Thermal correlation of the spin-½ XY ferromagnet on the chain with third neighbours at T = 6

The infinite chain with third neighbours has a site at each integer. Sites that differ by 1 share a bond of type 1, and those that differ by 3 share a bond of type 2. Each site has Pauli matrices X, Y, Z, and H is the sum of −XᵢXⱼ − YᵢYⱼ over bonds of type 1 and −(1/4) XᵢXⱼ − (1/4) YᵢYⱼ over bonds of type 2. Bound ⟨X₁X₂⟩, where spin 1 is on the site at 0 and spin 2 is on the site at 1, in any equilibrium state at temperature T = 6 that has all of H's symmetries.

Bounds are rounded outwards (lower ones down, upper ones up), unless marked "about". Gaps come from the printed numbers.

In equilibrium no local operator a can lower the free energy, which gives the energy–entropy balance ⟨a†[H,a]⟩/T ≥ ⟨a†a⟩ ln(⟨a†a⟩/⟨aa†⟩). The right side is convex, and so at least its tangent (1 + t)⟨a†a⟩ − c⟨aa†⟩ whenever c ≥ eᵗ.

Let spins 3, 4, 5, 6, 7 and 8 be those at positions −1, 3, −3, 2, 4 and −2. Then [H, X₁] = 2iZ₁Y₂ + 2iZ₁Y₃ + (1/2)iZ₁Y₄ + (1/2)iZ₁Y₅ and [H, Z₁] = 2iY₁X₂ + 2iY₁X₃ − 2iX₁Y₂ − 2iX₁Y₃ + (1/2)iY₁X₄ + (1/2)iY₁X₅ − (1/2)iX₁Y₄ − (1/2)iX₁Y₅, and so on. Symmetry, with complex conjugation, reduces the averages needed below to m₁ = ⟨X₁X₂⟩, m₂ = ⟨Z₁Z₂⟩, m₃ = ⟨X₁X₄⟩, m₄ = ⟨X₂X₃⟩ and m₅ = ⟨X₂X₅⟩. Each inequality is scaled to whole numbers.

For a lower bound:
a = X₁X₂ + Y₁Y₂ − Z₁Z₂ has ⟨a†a⟩ = 3 + 4m₁ − 2m₂, ⟨aa†⟩ = 3 + 4m₁ − 2m₂ and ⟨a†[H,a]⟩ = 16m₁ + 8m₃ + 20m₄ + 4m₅, and with t = 0, c = 1 gives 4m₁ + 2m₃ + 5m₄ + m₅ ≥ 0.
a = X₂ + X₁ − iY₁Z₂ − iZ₁Y₂ has ⟨a†a⟩ = 4 + 4m₂, ⟨aa†⟩ = 4 + 8m₁ − 4m₂ and ⟨a†[H,a]⟩ = −8 + 16m₁ − 8m₂ + 8m₃, and with t = 0, c = 1 gives −1 + 8m₁ − 7m₂ + m₃ ≥ 0.
a = Z₂ − iX₁Y₂ + iY₁X₂ − Z₁ has ⟨a†a⟩ = 4 − 8m₁ − 4m₂, ⟨aa†⟩ = 4 + 8m₁ − 4m₂ and ⟨a†[H,a]⟩ = −16 + 48m₁ + 16m₂ + 8m₃ − 20m₄ − 4m₅, and with t = 0, c = 1 gives −4 + 36m₁ + 4m₂ + 2m₃ − 5m₄ − m₅ ≥ 0.
Added with weights 2, 1, 2, these make −9 + 88m₁ + m₂ + 9m₃ ≥ 0. As no m exceeds 1 in size, m₁ ≥ −1/88, about −0.011.

For an upper bound:
a = X₁X₂ + Y₁Y₂ + Z₁Z₂ has ⟨a†a⟩ = 3 − 4m₁ − 2m₂, ⟨aa†⟩ = 3 − 4m₁ − 2m₂ and ⟨a†[H,a]⟩ = 16m₁ + 8m₃ − 20m₄ − 4m₅, and with t = 0, c = 1 gives 4m₁ + 2m₃ − 5m₄ − m₅ ≥ 0.
a = X₂ + X₁ + iY₁Z₂ + iZ₁Y₂ has ⟨a†a⟩ = 4 + 8m₁ − 4m₂, ⟨aa†⟩ = 4 + 4m₂ and ⟨a†[H,a]⟩ = 8 + 32m₁ − 8m₂ + 8m₃ + 20m₄ + 4m₅, and with t = 1, c = 11/4 gives 13 − 32m₁ + 53m₂ + 4m₃ + 10m₄ + 2m₅ ≥ 0.
a = Z₂ + iX₁Y₂ − iY₁X₂ − Z₁ has ⟨a†a⟩ = 4 + 8m₁ − 4m₂, ⟨aa†⟩ = 4 − 8m₁ − 4m₂ and ⟨a†[H,a]⟩ = 16 + 48m₁ − 16m₂ + 8m₃ + 20m₄ + 4m₅, and with t = 3/2, c = 9/2 gives 16 − 72m₁ − 16m₂ + 2m₃ + 5m₄ + m₅ ≥ 0.
Added with weights 11, 2, 7, these make 138 − 524m₁ − 6m₂ + 44m₃ ≥ 0. As no m exceeds 1 in size, m₁ ≤ 47/131, about 0.359.

Imposing this for every a on k connected sites, at 12 equally spaced t up to ±0.6875, with stationarity and positive density matrices on k + 1 sites, is a semidefinite program. Gaps are relative to a 14-site cluster's uncertified 0.17.
k | shapes of k sites | unknown averages | m₁ ≥ | m₁ ≤ | gap | time
1 | 1 | 4 | −0.252 | 1.000 | 736% | 0.2 s
2 | 2 | 10 | 0.102 | 0.255 | 90% | 0.2 s
3 | 4 | 125 | 0.132 | 0.213 | 48% | 3 s

At k = 3, the range is [−0.670, 0.670] without the balance inequalities, [0.131, 0.560] with only the negative t, [0.109, 0.215] with only the positive t, and [0.130, 0.220] with four t up to ±0.5625. Leaving out stationarity changes neither end by as much as 0.001. At other temperatures, with the t spaced to suit, it is [0.039, 0.044] at T = 24, [0.075, 0.092] at T = 12, [0.205, 0.494] at T = 3 and [0.285, 0.670] at T = 3/2.